Bottom of the lowest band, from local energies, in an orthorhombic lattice with space group Pbcm

A particle in the infinite continuum has H = −∇² + V, where

V = C₁ − 1.5 C₂ + C₃
C₁ = cos x
C₂ = sin x sin y
C₃ = sin x cos y sin z

The coordinates are the phases bᵢ·r of the cell's reciprocal basis, so ∇² = ∂x² + 1.5∂y² + 2∂z², with energies in units of ħ²b₁²/2m. Reciprocal vectors G = (h, j, l) have integer entries, and |G|² = h² + 1.5j² + 2l². Bound the least energy E₀, which is measured from V's mean.

Bounds are rounded outwards (lower ones down, upper ones up). Percentages come from the printed numbers.

Term by term V ≥ −(1×1 + 1.5×1 + 1×1) = −3.5, and subdividing the cell proves V ≥ v = −2.07. To improve on E₀ ≥ −2.07, write H = (∇ + ∇S)†·(∇ + ∇S) + ε, with S real and periodic. Here ε = V + ∇²S − |∇S|² is the local energy of exp(−S). The first term is nonnegative and annihilates exp(−S), so min ε ≤ E₀ ≤ max ε (Barta).

Build S from C₁, C₂ and C₃. Each symmetrized wave C below has −∇²C = tC, so its coefficient in ∇Cᵢ·∇Cⱼ is that in CᵢCⱼ times (tᵢ + tⱼ − t)/2.

wave | t | size at most
C₁ | 1 | 1
C₂ | 2.5 | 1
C₃ | 4.5 | 1
C₄ = cos 2x | 4 | 1
C₅ = sin 2x sin y | 5.5 | 1
C₆ = cos 2y | 6 | 1
C₇ = sin 2x cos y sin z | 7.5 | 1
C₈ = sin 2y sin z | 8 | 1
C₉ = cos 2z | 8 | 1
C₁₀ = cos 2x cos 2y | 10 | 1
C₁₁ = cos 2x sin 2y sin z | 12 | 1
C₁₂ = cos 2x cos 2z | 12 | 1
C₁₃ = cos 2y cos 2z | 14 | 1
C₁₄ = cos 2x cos 2y cos 2z | 18 | 1

C₁² = 1/2 + (1/2) C₄, so |∇C₁|² = 1/2 − (1/2) C₄
C₁C₂ = (1/2) C₅, so ∇C₁·∇C₂ = −(1/2) C₅
C₁C₃ = (1/2) C₇, so ∇C₁·∇C₃ = −(1/2) C₇
C₂² = 1/4 − (1/4) C₄ − (1/4) C₆ + (1/4) C₁₀, so |∇C₂|² = 5/8 − (1/8) C₄ + (1/8) C₆ − (5/8) C₁₀
C₂C₃ = (1/4) C₈ − (1/4) C₁₁, so ∇C₂·∇C₃ = −(1/8) C₈ + (5/8) C₁₁
C₃² = 1/8 − (1/8) C₄ + (1/8) C₆ − (1/8) C₉ − (1/8) C₁₀ + (1/8) C₁₂ − (1/8) C₁₃ + (1/8) C₁₄, so |∇C₃|² = 9/16 − (5/16) C₄ + (3/16) C₆ − (1/16) C₉ + (1/16) C₁₀ − (3/16) C₁₂ + (5/16) C₁₃ − (9/16) C₁₄

For S = s₁C₁ + s₂C₂ + s₃C₃, ε has mean −0.5 s₁² − 0.625 s₂² − 0.5625 s₃², and its terms include C₁ times 1 − s₁, C₂ times −1.5 − 2.5 s₂ and C₃ times 1 − 4.5 s₃.

The coefficients 1, −0.6 and 2/9 would make ∇²S cancel V. Tuned for a term-by-term estimate, S = 0.089 C₁ − 0.6 C₂ + 0.22 C₃ gives
ε = −0.2561855 + 0.911 C₁ + 0.01 C₃ + 0.0640855 C₄ − 0.0534 C₅ − 0.054075 C₆ + 0.01958 C₇ − 0.033 C₈ + 0.003025 C₉ + 0.221975 C₁₀ + 0.165 C₁₁ + 0.009075 C₁₂ − 0.015125 C₁₃ + 0.027225 C₁₄.
The waves add up to at most 1.5866 in size, so E₀ ≥ −1.843.

Tuned for the true minimum, S = 0.47 C₁ − 0.43 C₂ + 0.18 C₃ gives
ε = −0.2442375 + 0.53 C₁ − 0.425 C₂ + 0.19 C₃ + 0.1436875 C₄ − 0.2021 C₅ − 0.0291875 C₆ + 0.0846 C₇ − 0.01935 C₈ + 0.002025 C₉ + 0.1135375 C₁₀ + 0.09675 C₁₁ + 0.006075 C₁₂ − 0.010125 C₁₃ + 0.018225 C₁₄.
At (π, π/2, 0), ε ≈ −0.715, and subdivision proves −0.759 ≤ ε ≤ 0.71 everywhere.

Since min ε is concave in S, it can be maximized numerically, and then proved by subdivision. The listed waves join S in order of their terms' sizes in the last ε above. The shortfall is measured from the upper end of −0.5611 ≤ E₀ ≤ −0.5610, which Ritz's method and a Schur complement give in 605 fully symmetric functions (the ground state is positive, so it has that symmetry).

waves in S | rounded coefficients of C₁, C₂, C₃ | E₀ ≥ | relative shortfall | time
C₁, C₂ and C₃ | 0.47, −0.43, 0.18 | −0.750 | 34% | 0.1 s
+ C₄, C₅ | 0.61, −0.44, 0.19 | −0.721 | 29% | 0.3 s
+ C₇, C₁₀, C₁₁ | 0.62, −0.49, 0.20 | −0.637 | 14% | 0.95 s
+ C₆, C₈, C₉, C₁₂, C₁₃, C₁₄ | 0.65, −0.52, 0.21 | −0.604 | 7.7% | 0.5 s
+ 14 more from the previous row's ε | 0.72, −0.55, 0.21 | −0.577 | 2.9% | 0.9 s

Second-order perturbation theory gives −1²×(1/2)/1 − 1.5²×(1/4)/2.5 − 1²×(1/8)/4.5 ≈ −0.7528, which is provably too low, by about 34% of |E₀|.

Scale V by λ, and compare the first row's bound and relative shortfall with those of the Schur complement on the 5 functions of least t, which lowers λV among the rest to a floor proved afresh for each λ. Barta's bounds use the unrounded coefficients.

λ | E₀ at most | floor of λV | rounded coefficients in S | Barta | Schur
0.25 | −0.045668 | −0.516 | 0.20, −0.14, 0.053 | −0.0838 (83%) | −0.045690 (0.048%)
1 | −0.5610 | −2.07 | 0.47, −0.43, 0.18 | −0.750 (34%) | −0.573 (2.1%)
4 | −4.15 | −8.25 | 0.95, −1.1, 0.54 | −4.81 (16%) | −5.57 (34%)
16 | −23.1 | −33 | 1.8, −2.5, 1.4 | −24.9 (7.8%) | −34.9 (51%)

Barta's bound is the higher only at λ = 4 and 16.